Certified correlations of a spin-½ Heisenberg strip with three sites, three triangles and two squares per cell

Each cell n ∈ ℤ has spins aₙ, bₙ and cₙ of length ½ (ħ = 1), and

H = Σₙ [aₙ·bₙ + aₙ·cₙ + aₙ·bₙ₊₁ + bₙ·cₙ + bₙ·aₙ₊₁ + cₙ·bₙ₊₁ + cₙ·aₙ₊₂].

Bound the mean of O = aₙ·bₙ₊₁, averaged over n, in every ground state, and then other correlations.

Bounds are rounded outwards (lower ones down, upper ones up). Widths come from the printed bounds.

The spectrum of O runs from −0.75 to 0.25. A matrix-product state of bond dimension χ = 48 has energy at most U = −1.5093 per cell. A ground state of H is a trial state for H + tΣₙO, so if that operator's energy is at least L(t), then t⟨O⟩ ≥ L(t) − U.

For t = −1, that operator is the sum of the translates of

K = a₂·b₂ + a₂·c₂ + b₂·c₂ + b₂·a₃ + c₁·b₂ + c₁·a₃.

The cluster also holds b₃, which this operator leaves free but the sectors count. The sectors of K begin at −1.5 for total spin 0, −1.5 for 1, −1 for 2 and 1.5 for 3. So ⟨O⟩ ≤ (−1.5 + 1.5093)/(−1) ≤ −0.009.

Averaged over translations, any state's density matrix on the consecutive sites b₁, c₁, a₂, b₂, c₂, a₃, b₃, c₃, a₄, b₄, c₄ (written b₁…c₄) has equal marginals on its first and last eight spins. Minimizing the energy over all such matrices, at round values of t picked with hindsight from the optimization below, gives:

t | L(t) | ⟨O⟩
−2 | −1.542 | ≤ 0.017
−1 | −1.367 | ≤ −0.142
−0.5 | −1.424 | ≤ −0.170
0.5 | −1.802 | ≥ −0.586
1 | −2.056 | ≥ −0.547
2 | −2.643 | ≥ −0.567

With t optimized for each side, and shown rounded, the interval closes as follows. Each row rests on separate certificates, which are not printed. At infinite t, H drops out, which leaves a bound on O alone, such as an end of its spectrum. Any |t| of 100 or more is also shown as infinite. Widths are fractions of the operator's spectral range.

best cluster tried of each length, by L(0) | L(0) | best t (lower, upper) | ⟨O⟩ | width | time
c₁…b₃ | −2.25001 | ∞, −1.0 | −0.75 to −0.009 | 74% | 0.05 s
a₁…a₃ | −1.842 | ∞, −0.966 | −0.75 to −0.009 | 74% | 0.07 s
c₁…a₄ | −1.778 | ∞, −0.852 | −0.75 to −0.117 | 63% | 0.1 s
c₁…b₄ | −1.648 | 1.6, −0.726 | −0.584 to −0.152 | 43% | 0.2 s
c₁…c₄ | −1.606 | 1.232, −0.74 | −0.563 to −0.174 | 39% | 0.4 s
b₁…c₄ | −1.586 | 1.06, −0.71 | −0.546 to −0.184 | 36% | 2 s

Without any U, b₁…c₄ allows −0.75 to 0.25; with U = −0.934 (χ = 1), −0.742 to 0.25; with U = −1.205 (χ = 2), −0.695 to 0.153; with U = −1.357 (χ = 4), −0.642 to 0.005; with U = −1.464 (χ = 8), −0.583 to −0.124.

The same method bounds other means. The last two columns, from the density matrix that gives L(0) and from the trial state, are uncertified.

operator | spectral range | proved on b₁…c₄ | width | at L(0) | trial state
aₙ·bₙ | 1 | −0.391 to 0.164 | 56% | −0.133 | −0.220
aₙ·cₙ | 1 | −0.362 to 0.154 | 52% | −0.093 | −0.034
aₙ·bₙ₊₁ | 1 | −0.546 to −0.184 | 36% | −0.389 | −0.337
bₙ·cₙ | 1 | −0.553 to −0.117 | 44% | −0.376 | −0.317
bₙ·aₙ₊₁ | 1 | −0.476 to 0.058 | 53% | −0.182 | −0.108
cₙ·bₙ₊₁ | 1 | −0.282 to 0.188 | 47% | −0.049 | −0.140
cₙ·aₙ₊₂ | 1 | −0.549 to −0.124 | 43% | −0.364 | −0.354
cₙ·aₙ₊₁ | 1 | −0.215 to 0.241 | 46% | 0.040 | −0.039
aₙ·aₙ₊₁ | 1 | −0.256 to 0.236 | 49% | 0.038 | 0.120

The signs of ⟨aₙ·bₙ⟩, ⟨aₙ·cₙ⟩, ⟨bₙ·aₙ₊₁⟩, ⟨cₙ·bₙ₊₁⟩, ⟨cₙ·aₙ₊₁⟩ and ⟨aₙ·aₙ₊₁⟩ stay open.